A one-dimensional cluster A₃B₂ with contact forces

The real line holds three bosons A of mass 4 and two bosons B of mass 5. H = Σpᵢ²/2mᵢ + Σgᵢⱼδ(xᵢ − xⱼ) over ten pairs (ħ = 1), where g(AA) = −2, g(AB) = −2 and g(BB) = 1. Is A₃B₂ stable, and where is the bottom E of its spectrum?

Decimal bounds, including those on the margin of stability, are rounded outwards (lower ones down, upper ones up). Percentages come from the printed bounds.

A pair of reduced mass μ has the cusp exp(−κ|x|), with κ = −μg: κ(AA) = 2 × 2 = 4, κ(AB) = 2 × 20/9 = 40/9 and κ(BB) = −1 × 5/2 = −5/2. So A₂ is bound at −½ × 4 × 2 = −4 and AB is bound at −½ × 40/9 × 2 = −40/9.

Hall–Post: the internal kinetic energy is the sum of the pairs' relative ones with weights (mᵢ + mⱼ)/22, and each weight divides that pair's energy. Dropping the BB repulsion leaves E ≥ −3 × 4/(4/11) − 6 × (40/9)/(9/22) = −2651/27 ≥ −98.1852.

Barta: E is at least the least Hψ/ψ of any positive ψ. The product ψ of the ten cusps cancels every δ, and decays in each gap at the rate a = Σκ of the pairs spanning it. With vᵢ = −∂ᵢ ln ψ/mᵢ, the six orderings up to reflection have
ordering | a | v | Hψ/ψ = −Σ½mv² | probability
AAABB | 152/9, 232/9, 80/3, 65/6 | −38/9, −20/9, −2/9, 19/6, 13/6 | −2888/81 − 800/81 − 8/81 − 1805/72 − 845/72 = −8903/108 | 0.1352
AABAB | 152/9, 232/9, 113/6, 65/6 | −38/9, −20/9, 25/18, 2, 13/6 | −2888/81 − 800/81 − 3125/648 − 8 − 845/72 = −22709/324 | 0.1915
AABBA | 152/9, 232/9, 113/6, 152/9 | −38/9, −20/9, 25/18, 7/18, 38/9 | −2888/81 − 800/81 − 3125/648 − 245/648 − 2888/81 = −27989/324 | 0.1228
ABAAB | 152/9, 113/6, 113/6, 65/6 | −38/9, −7/18, 0, 2, 13/6 | −2888/81 − 245/648 − 8 − 845/72 = −6023/108 | 0.2621
ABABA | 152/9, 113/6, 113/6, 152/9 | −38/9, −7/18, 0, 7/18, 38/9 | −2888/81 − 245/648 − 245/648 − 2888/81 = −7783/108 | 0.0841
BAAAB | 65/6, 113/6, 113/6, 65/6 | −13/6, −2, 0, 2, 13/6 | −845/72 − 8 − 8 − 845/72 = −1421/36 | 0.2043
The least value, in AABBA, proves E ≥ −27989/324 ≥ −86.3859. The probabilities go as 1/Πa, halved for ABABA and BAAAB with no separate mirror image, and averaging with their unrounded values gives E ≤ −63.9183.

The v need not be a gradient. Squaring ∂ᵢ + mᵢvᵢ proves E ≥ −max Σ½mv² whenever the separation speeds of two neighbours, before and after their exchange, add up to at least −2g: 4 for AA, 4 for AB and −2 for BB. The optimum rounds to this, with v reversed and negated in mirror images.
ordering | v | Σ½mv²
AAABB | −3.94, −1.94, 0.06, 2.82, 1.82 | 66.7436
AABAB | −4.04, −2.04, 0.7, 1.94, 2.6 | 66.6186
AABBA | −3.81, −1.81, 1.3, 0.3, 3.64 | 66.5336
ABAAB | −4.08, −1.26, 0, 2, 2.93 | 66.72405
ABABA | −3.96, −0.89, 0, 0.89, 3.96 | 66.6869
BAAAB | −3.18, −2, 0, 2, 3.18 | 66.562
In ABAAB, for instance, AB has 2.82 + 1.18 = 4 with BAAAB, BA has 1.26 + 2.74 = 4 with AABAB, AA has 2 × 2 = 4 and AB has 0.93 + 3.07 = 4 with ABABA. Hence E ≥ −66.7436.

For an upper bound, let the rate in a gap depend freely on the two groups that it separates: a = 16.1 for A–A₂B₂, 13.1 for B–A₃B, 24.7 for A₂–AB₂, 20.6 for AB–A₂B and 25.7 for B₂–A₃.
ordering | probability, rounded to sum to 1 | v | Σ½mv² | contacts Σga
AAABB | 0.1591 | −4.025, −2.15, −0.25, 2.52, 2.62 | 74.81 | −32.2 − 49.4 − 51.4 + 13.1 = −119.9
AABAB | 0.1985 | −4.025, −2.15, 0.82, 1.875, 2.62 | 67.52 | −32.2 − 49.4 − 41.2 − 26.2 = −149
AABBA | 0.1615 | −4.025, −2.15, 0.82, 0.9, 4.025 | 77.75 | −32.2 − 49.4 + 20.6 − 32.2 = −93.2
ABAAB | 0.2379 | −4.025, −0.9, 0, 1.875, 2.62 | 58.62 | −32.2 − 41.2 − 41.2 − 26.2 = −140.8
ABABA | 0.0968 | −4.025, −0.9, 0, 0.9, 4.025 | 68.85 | −32.2 − 41.2 − 41.2 − 32.2 = −146.8
BAAAB | 0.1462 | −2.62, −1.875, 0, 1.875, 2.62 | 48.38 | −26.2 − 41.2 − 41.2 − 26.2 = −134.8
The unrounded entries give E ≤ −65.5753, and sums of 3, 8 and 24 such functions, with identical particles told apart and then symmetrized, give −65.6765, −65.9635 and −66.0101 (7.2 s).

Against E ≤ −66.0101, relative gaps are 49% for Hall–Post, 31% for Barta and 0.97% for the unrounded v, whose bound is −66.6495 (20 ms). Dropping the BB repulsion lowers that to −71.961. Uncertified, the optimum's multipliers (and the trial state) give probability 0.219 (0.233) to ABAAB, 0.204 (0.206) to AABAB and 0.182 (0.170) to AAABB, the trial state's three likeliest orderings, while ⟨δ⟩ is 7.84 (7.79) for AA, 7.57 (7.53) for AB and 4.58 (5.08) for BB.

The same bound on the fragments gives thresholds of at least −42.2166 for B + A₃B, at least −28.9223 for A + A₂B₂, at least −21.6282 for AB + A₂B, −16 for B₂ + A₃ and at least −12.2580 for A₂ + AB₂. So A₃B₂ is stable, by at least 23.7935, or about 36% of |E|.